Which of these steps are valid? Checking proposed lower bounds for the ²S energy of Cr²¹⁺

In Cr²¹⁺, N = 3 electrons move around a fixed nucleus of charge Z = 24. In atomic units their nonrelativistic Hamiltonian is H = Σ h_i + Σ 1/r_ij, with h = −½∇² − Z/r and the second sum over the 3 pairs. We bound E, the lowest energy with total spin S = 1/2, orbital angular momentum L = 0 and even parity, in the continuum and not just in a basis set. H conserves those and the z components of S and L, so we fix them all. States and levels of H always mean those of this sector. Working is shown rounded, but the final bounds have been verified in interval arithmetic from the exact integrals. Bounds on E are rounded outwards, and other bounds may be too. Some working uses unrounded values, so its last digits may not match, and a number printed as zero may only be small.

Shells and pairs
The levels of h are −Z²/2n², which is −288 for the K shell (1s) and −72 for the L shell (2s and 2p). Call everything orthogonal to them external, or X. There h ≥ −Z²/18 = −32.00. The lowest occupation of the shells is K²L, with a one-electron energy of −(9/8)Z² = −648. Its only ²S term comes from the configuration 1s² 2s. Call it Φ. Here are the hydrogenic pair states, with the mean number of pairs that Φ has in each.
pair | number | ⟨r₁₂⟩ | ⟨1/r₁₂⟩
1s² ¹S | 1 | 0.09115 | 15.00
1s2s ¹S | 1/2 | 0.2571 | 5.564
1s2s ³S | 3/2 | 0.2609 | 4.510

The upper bound
Summed over the pairs, the repulsion is 15.00 + (1/2)·5.564 + (3/2)·4.510 = 24.55, so the hydrogenic state has the energy −623.45. With Z − q in place of Z in its orbitals, it has −(9/8)(Z² − q²) + 1.023(Z − q). That is least at q = 0.455, and gives E ≤ −623.68. Hydrogenic orbitals with the separate charges 23.7 for 1s and 23 for 2s, made orthogonal in order of n, give E ≤ −623.77.

A valid lower bound to start from
Bazley's inequality says that 1/r₁₂ ≥ Π(Π r₁₂ Π)⁻¹Π for any projector Π on pair states. For each pair we may choose Π according to where the other electrons are, since that commutes with everything that acts on the pair. Take Π to project on the KK or KL pair states, whichever makes the number of K electrons 2, and Π = 0 if neither does. The resulting Hamiltonian conserves the occupation of the shells. With two K electrons, each pair within the K and L shells keeps a repulsion of 1/⟨r₁₂⟩. All other pairs keep nothing.

Φ keeps a repulsion of 10.97 + (1/2)·3.889 + (3/2)·3.833 = 18.67, which gives an energy of −629.33. Each other occupation that occurs in the sector has a floor under its energy.
occupation | one-electron energy ≥ | lowest term | repulsion kept | floor
K²X | −608.00 | 1s² ¹S | 10.97 | −597.03
KL² | −432.00 | – | 0 | −432.00
Of the remaining occupations that symmetry doesn't rule out, KLX has the lowest floor, −392.00.
So −629.34 ≤ E ≤ −623.77. Here, as exercises, are some proposals for other steps that a proof might take. We set them knowing the answers, and any of them may be wrong on purpose. An operator inequality has to hold in every state, so one test function can refute it, but only an argument can confirm it.

Proposal 1
Let the pair state ψ = 1s² ¹S keep more, at the price of an attraction in every other pair state: 1/r₁₂ ≥ 12.7|ψ⟩⟨ψ| − κ(1 − |ψ⟩⟨ψ|), with κ = 40.
Check: This gives up 15.00 − 12.7 = 2.30 in ψ. Test it on f = [1 + c(r₁₂ − ⟨r₁₂⟩)]ψ, which keeps the electrons further apart and has ⟨ψ|f⟩ = 1. With u = ⟨r₁₂⟩⟨1/r₁₂⟩ − 1 = 0.367, its repulsion is ⟨1/r₁₂⟩ − 2cu + c²u⟨r₁₂⟩, and its weight outside ψ is c² times the variance of r₁₂, which is 0.00211. At the worst c, 3.12, we find that ψ must give up at least 0.367²/(0.367·0.0911 + 40·0.00211) = 1.14. The step passes that test, but a test is no proof. For a sufficient condition, the Schur complement shows that it is enough to give up 1/(1/Δ + κ/σ²), where Δ = ⟨1/r₁₂⟩ − 1/⟨r₁₂⟩ = 4.03 and σ² = 159 is the variance of 1/r₁₂. That comes to 2.00, so the step is valid.

Proposal 2
Raise the floor under external d electrons. Count the d orbitals χ with radial part r² exp(−4.4r) along with the K and L shells. Then every d orbital orthogonal to all of these has ⟨h⟩ ≥ −18.
Check: χ has the weight 0.540 in 3d, at −32.0, and 0.456 in 4d, at −18.0. The combination of those two that is orthogonal to χ has ⟨h⟩ = −(0.456·32.0 + 0.540·18.0)/0.996 = −24.4. So the step is false. In the other direction, an orbital orthogonal to χ has a weight of at most 1 − 0.540 in 3d, and the rest is at −18.0 or above. So ⟨h⟩ ≥ −24.5 is valid.

Proposal 3
Bound the repulsion from above by the kinetic energy, so as to control a term of the wrong sign. For triplet pairs such as 1s2s ³S, use 1/r₁₂ ≤ 0.021(−½∇₁² − ½∇₂²) + 2.4.
Check: In that state the two sides are 4.51 and 9.96. The pair's kinetic energy is that of its centre of mass, which can be as small as we like, plus −∇² in the relative position. A triplet's relative motion has odd angular momentum, at least l = 1. So we need the lowest such level of the hydrogenic operator −0.021∇² − 1/r, which is −1/(16·0.021) = −2.98, to be at least −2.4. The step is false.

Proposal 4
Sharpen Bazley's inequality for the KL pairs of Φ, by letting a pair that leaves its shells attract with strength κ = 21. Those pairs now lose Δ = 1.85 of their repulsion, and the parts of ψ/r₁₂ that leave their shells have a total squared norm of σ² = 30.8. The Schur complement cuts the loss to 1/(1/Δ + κ/σ²) = 0.819. Since −597.03 − κ is still high enough, E ≥ −628.30.
Check: The inequality for each pair is right. But a state pays κ once for every pair whose removal leaves the same shells as removing one of those pairs from K²L. The lowest floor after paying is that of K²X, which has two such pairs, and falls to −597.03 − 2·21 = −639.03. So the step is unproved, and that floor is all that it gives.

Proposal 5
Keep part of the repulsion in all the other pair states too. With ψ = 1s2s ¹S, V = 1/r₁₂ and Q = 1 − |ψ⟩⟨ψ|, use V ≥ 2.1|ψ⟩⟨ψ| + 0.4QVQ.
Check: Bazley's loss Δ = 5.564 − 1/0.2571 = 1.67 is a Schur complement: it is what the coupling QVψ costs when all of QVQ is there to resist it. With only 0.6 of QVQ left, the cost is Δ/0.6 = 2.79, and it is reached by f = [1 + c(r₁₂ − ⟨r₁₂⟩)]ψ with c = 1/(0.6⟨r₁₂⟩) = 6.48. So ψ can keep up to 2.773, and the step is valid.

Proposal 6
Carry our bound over to the same term of Sc¹⁸⁺ by scaling, which gives −629.34·(21/24)² = −481.84.
Check: With lengths in units of 1/Z, H/Z² is a fixed one-electron operator plus 1/Z times the repulsion. So E/Z² can only fall as Z rises, and a lower bound on it carries over to smaller charges only. A trial state for Sc¹⁸⁺, with the charges 20.7 for 1s and 20 for 2s, made orthogonal in order of n, has the energy −474.97. So the step is valid, and leaves a window of 6.87.

Proposal 7
Let each K electron screen the others like a point charge of 0.6. That is, for a pair with exactly one electron in the 1s orbital, take the mean of 1/r₁₂ to be at least 0.6 times the other electron's mean of 1/r.
Check: An L electron has ⟨1/r⟩ = Z/4. So the KL pairs of Φ would need a repulsion of at least 7.20, and have (1/2)·5.564 + (3/2)·4.510 = 9.55. So it holds in Φ. But it is false as an inequality, since an electron close to the nucleus has any large 1/r, while the potential of the 1s cloud never exceeds 24.